Random pinning in a harmonic dimerized chain: the zero-point energy

Atoms of mass 1 on the infinite dimerized chain (odd and even bonds alternate) have one displacement x each. A site has 1 odd bond and 1 even bond. A bond costs ½K(x_i − x_j)², with K = 2 (odd) and 1 (even), and each site has a tether x². Independently, with probability 1/2, each tether has its stiffness multiplied by 16.
Bound the quantum ground-state energy per atom, e, with ħ = 1.

Bounds and ranges, including those in percent, are rounded outwards (lower ends down, upper ends up). Gaps and other percentages come from the printed bounds.

Let ξ = 1 or 16 be the factor on a tether's stiffness, so that ξ_k = ⟨ξᵏ⟩ = 17/2, 257/2, 4097/2, 65537/2. With D the force-constant matrix in mass-weighted coordinates, e = ½ tr √D per atom. This is 1.087323 to 1.087324 if every ξ = 1, and 2.956528 to 2.956529 if every ξ = 16. It is jointly concave in the ξ's and, as a trace norm, jointly convex in their square roots. By Jensen's inequality, the uniform crystal with ξ = 17/2 gives e ≤ 2.233, and that with ξ = 25/4 = ⟨√ξ⟩² gives e ≥ 1.963. Raising one ξ lowers D^(−1/2), and with it the slope of e in any other, so e is also concave in the probability. Two pure domains thus give e ≥ 1/2 × 1.087323 + 1/2 × 2.956528 ≥ 2.021.

At most μ₀ = 1 mode per atom can have ω > 0. The moments μ_k = tr Dᵏ per atom are sums over closed walks on the atoms. Staying has the weight (3 + 2ξ)/m, and stepping along a bond −K/m. Using one tether j times brings a factor ξ_j:
μ₁ = 3 + 2ξ₁ = 20
μ₂ = 14 + 12ξ₁ + 4ξ₂ = 630
μ₃ = 72 + 84ξ₁ + 36ξ₂ + 8ξ₃ = 21800
μ₄ = 384 + 576ξ₁ + 296ξ₂ + 40ξ₁² + 96ξ₃ + 16ξ₄ = 767158

Now 2e sums ω over the modes, and μ_k sums ω²ᵏ. By Hölder's inequality, e ≤ ½√(μ₀μ₁) ≤ 2.2361 and e ≥ ½√(μ₁³/μ₂) ≥ 1.7817. Polynomials that are nonnegative for ω ≥ 0 and have no odd power beyond ω, summed over the modes, do better:
(ω − 2)²(ω − 6)²(ω² + 16ω + 76) = ω⁶ − 92ω⁴ + 3760ω² − 12288ω + 10944 ≥ 0, so 24576e ≤ 10944μ₀ + 3760μ₁ − 92μ₂ + μ₃, or e ≤ 2.0339.
ω(ω − 3)²(ω − 6)²(11ω³ + 198ω² + 1251ω + 2916) = 11ω⁸ − 1026ω⁶ + 33291ω⁴ − 539460ω² + 944784ω ≥ 0, so 1889568e ≥ 539460μ₁ − 33291μ₂ + 1026μ₃ − 11μ₄, or e ≥ 1.9813.

Such polynomials with n double roots need the moments up to μ_2n, and the best roots are Gauss nodes. The moments are exact, from an expansion in the fluctuations of ξ with the listed number of terms.
n | μ_2n/μ_(2n−1) | terms | e ≥ | e ≤ | gap/upper bound | seconds from n − 1 to n
2 | 35.2 | 10 | 2.000 | 2.033 | 1.6% | 0.001
3 | 35.4 | 22 | 2.0174 | 2.0293 | 0.59% | 0.002
4 | 35.6 | 44 | 2.02552 | 2.02735 | 0.090% | 0.001
5 | 35.7 | 84 | 2.02652 | 2.02727 | 0.037% | 0.002
6 | 35.8 | 155 | 2.027127 | 2.027200 | 0.0036% | 0.003
8 | 36.0 | 490 | 2.027189 | 2.027197 | 0.00039% | 0.003
In all, 2.027189 ≤ e ≤ 2.027197.

The random mixture lies 0.260% to 0.261% above two pure domains. At other probabilities, with n = 15:
probability | μ₁ | μ₂ | e ≥ | e ≤ | excess over domains
0.1 | 8 | 150 | 1.276185 | 1.276186 | 0.152% to 0.153%
0.25 | 12.5 | 330 | 1.558633 | 1.558634 | 0.257% to 0.258%
0.75 | 27.5 | 930 | 2.493125 | 2.493126 | 0.156% to 0.157%
0.9 | 32 | 1110 | 2.771464 | 2.771465 | 0.066% to 0.068%